The first gap of the optical superlattice −1.5 cos 2x + 3 cos 8x − 2.5 cos 10x

An atom on the infinite line has H = −d²/dx² + V with V = −1.5 cos 2x + 3 cos 8x − 2.5 cos 10x, of period π, in recoil units. Bound the gap between bands 1 and 2.

Bounds are rounded outwards (lower ones down, upper ones up). Percentages, and bounds on the gap for this V, come from the printed numbers.

V is even, so by Floquet theory gap n lies between the levels aₙ and bₙ that grow out of cos nx and sin nx. Here they are a₁ and b₁, of antiperiod π. Subdividing the period proves V ≥ v = −4.03, against −7 from the amplitudes alone.

a₁ is the lowest level among cos x, cos 3x, cos 5x, …, where
V cos x = −0.75 cos x − 0.75 cos 3x + 1.5 cos 7x + 0.25 cos 9x − 1.25 cos 11x
V cos 3x = −0.75 cos x + 0.75 cos 5x − 1.25 cos 7x + 1.5 cos 11x − 1.25 cos 13x
V cos 5x = 0.75 cos 3x − 1.25 cos 5x − 0.75 cos 7x + 1.5 cos 13x − 1.25 cos 15x
Twice the mean of f(H − E)g, for f and g up to cos 5x, is the matrix

  [0.25 − E, −0.75, 0]
  [−0.75, 9 − E, 0.75]
  [0, 0.75, 23.75 − E]

At E = 0.19 its pivots in Gaussian elimination (exact in sign) are 0.0600, −0.565 and 24.6. As one is negative, min–max gives a₁ < 0.19. On the omitted waves H − E ≥ q² + v − E, where q ≥ 7 is the wave number. So the Schur complement is at least the matrix minus Σ uuᵀ/(q² + v − E), with u each wave's column of couplings. For the lower bound take E = 0.13:

omitted | u | denominator
cos 7x | (1.5, −1.25, −0.75) | 49 − 4.03 − 0.13 = 44.84
cos 9x | (0.25, 0, 0) | 81 − 4.03 − 0.13 = 76.84
cos 11x | (−1.25, 1.5, 0) | 121 − 4.03 − 0.13 = 116.84
cos 13x | (0, −1.25, 1.5) | 169 − 4.03 − 0.13 = 164.84
cos 15x | (0, 0, −1.25) | 225 − 4.03 − 0.13 = 220.84

The entries that change are
(1, 1): 0.12 − 2.25/44.84 − 0.0625/76.84 − 1.5625/116.84 ≈ 0.05564
(1, 2): −0.75 + 1.875/44.84 + 1.875/116.84 ≈ −0.69214
(1, 3): 0 + 1.125/44.84 ≈ 0.02509
(2, 2): 8.87 − 1.5625/44.84 − 2.25/116.84 − 1.5625/164.84 ≈ 8.80642
(2, 3): 0.75 − 0.9375/44.84 + 1.875/164.84 ≈ 0.74047
(3, 3): 23.62 − 0.5625/44.84 − 2.25/164.84 − 1.5625/220.84 ≈ 23.58673

The pivots become 0.0556, 0.196 and 17.9. As none is negative, a₁ ≥ 0.13.

b₁ is the lowest level among sin x, sin 3x, sin 5x, …, where
V sin x = 0.75 sin x − 0.75 sin 3x − 1.5 sin 7x + 2.75 sin 9x − 1.25 sin 11x
V sin 3x = −0.75 sin x − 2.25 sin 5x + 1.25 sin 7x + 1.5 sin 11x − 1.25 sin 13x
V sin 5x = −2.25 sin 3x + 1.25 sin 5x − 0.75 sin 7x + 1.5 sin 13x − 1.25 sin 15x
Up to sin 5x the matrix is

  [1.75 − E, −0.75, 0]
  [−0.75, 9 − E, −2.25]
  [0, −2.25, 26.25 − E]

At E = 1.68 its pivots are 0.0700, −0.716 and 31.6. As one is negative, b₁ < 1.68. For the lower bound take E = 1.51:

omitted | u | denominator
sin 7x | (−1.5, 1.25, −0.75) | 49 − 4.03 − 1.51 = 43.46
sin 9x | (2.75, 0, 0) | 81 − 4.03 − 1.51 = 75.46
sin 11x | (−1.25, 1.5, 0) | 121 − 4.03 − 1.51 = 115.46
sin 13x | (0, −1.25, 1.5) | 169 − 4.03 − 1.51 = 163.46
sin 15x | (0, 0, −1.25) | 225 − 4.03 − 1.51 = 219.46

The entries that change are
(1, 1): 0.24 − 2.25/43.46 − 7.5625/75.46 − 1.5625/115.46 ≈ 0.0745
(1, 2): −0.75 + 1.875/43.46 + 1.875/115.46 ≈ −0.6906
(1, 3): 0 − 1.125/43.46 ≈ −0.0259
(2, 2): 7.49 − 1.5625/43.46 − 2.25/115.46 − 1.5625/163.46 ≈ 7.4250
(2, 3): −2.25 + 0.9375/43.46 + 1.875/163.46 ≈ −2.2170
(3, 3): 24.74 − 0.5625/43.46 − 2.25/163.46 − 1.5625/219.46 ≈ 24.7062

The pivots become 0.0745, 1.02 and 18.8. As none is negative, b₁ ≥ 1.51.

So 1.32 ≤ b₁ − a₁ ≤ 1.55. With other numbers of waves in each sector:

waves | a₁ | b₁ | uncertainty/gap | time
1 | [0.07, 0.26] | [1.42, 1.76] | 38% | 2 ms
2 | [0.131, 0.187] | [1.51, 1.68] | 16% | 2 ms
3 | [0.130, 0.187] | [1.51, 1.68] | 16% | 2 ms
4 | [0.134, 0.147] | [1.52, 1.64] | 9.5% | 2 ms
5 | [0.134, 0.146] | [1.528, 1.539] | 1.6% | 2 ms
6 | [0.134823, 0.134910] | [1.52889, 1.52902] | 0.016% | 2 ms
7 | [0.134825, 0.134837] | [1.528896, 1.528936] | 0.0037% | 2 ms
8 | [0.1348256, 0.1348302] | [1.528896, 1.528932] | 0.0029% | 2 ms
9 | [0.1348256, 0.1348269] | [1.5288966, 1.5289057] | 0.00075% | 4 ms

The gap therefore lies in [1.3940697, 1.3940801]. Against b₁ ≈ 1.52890, the upper bound from three waves, 1.67104, is 0.14214 too high and the lower one, 1.51790, is 0.01100 too low. Using the smallest denominator throughout would leave it 0.10133 too low. Aronszajn's projection of V − v on the same waves leaves it 0.00568 too low.

A band's Wannier function is centred on x = 0 if its two edges have the same parity, and on π/2 otherwise (Kohn, Zak). Certified with up to 24 waves, and rounded outwards:

band | bottom | top | centre
1 | a₀ ≥ −0.34 | a₁ ≤ 0.14 | 0
2 | b₁ ≥ 1.52 | b₂ ≤ 3.83 | 0
3 | a₂ ≥ 4.07 | b₃ ≤ 8.72 | π/2

Changing one amplitude:

amplitude of cos 10x | a₁ − b₁
2.5 | [−1.58, −1.57]
0 | [−1.49, −1.48]
−1.25 | [−1.44, −1.43]
−2.5 | [−1.40, −1.39]
−5 | [−1.31, −1.30]
−7.5 | [−1.22, −1.21]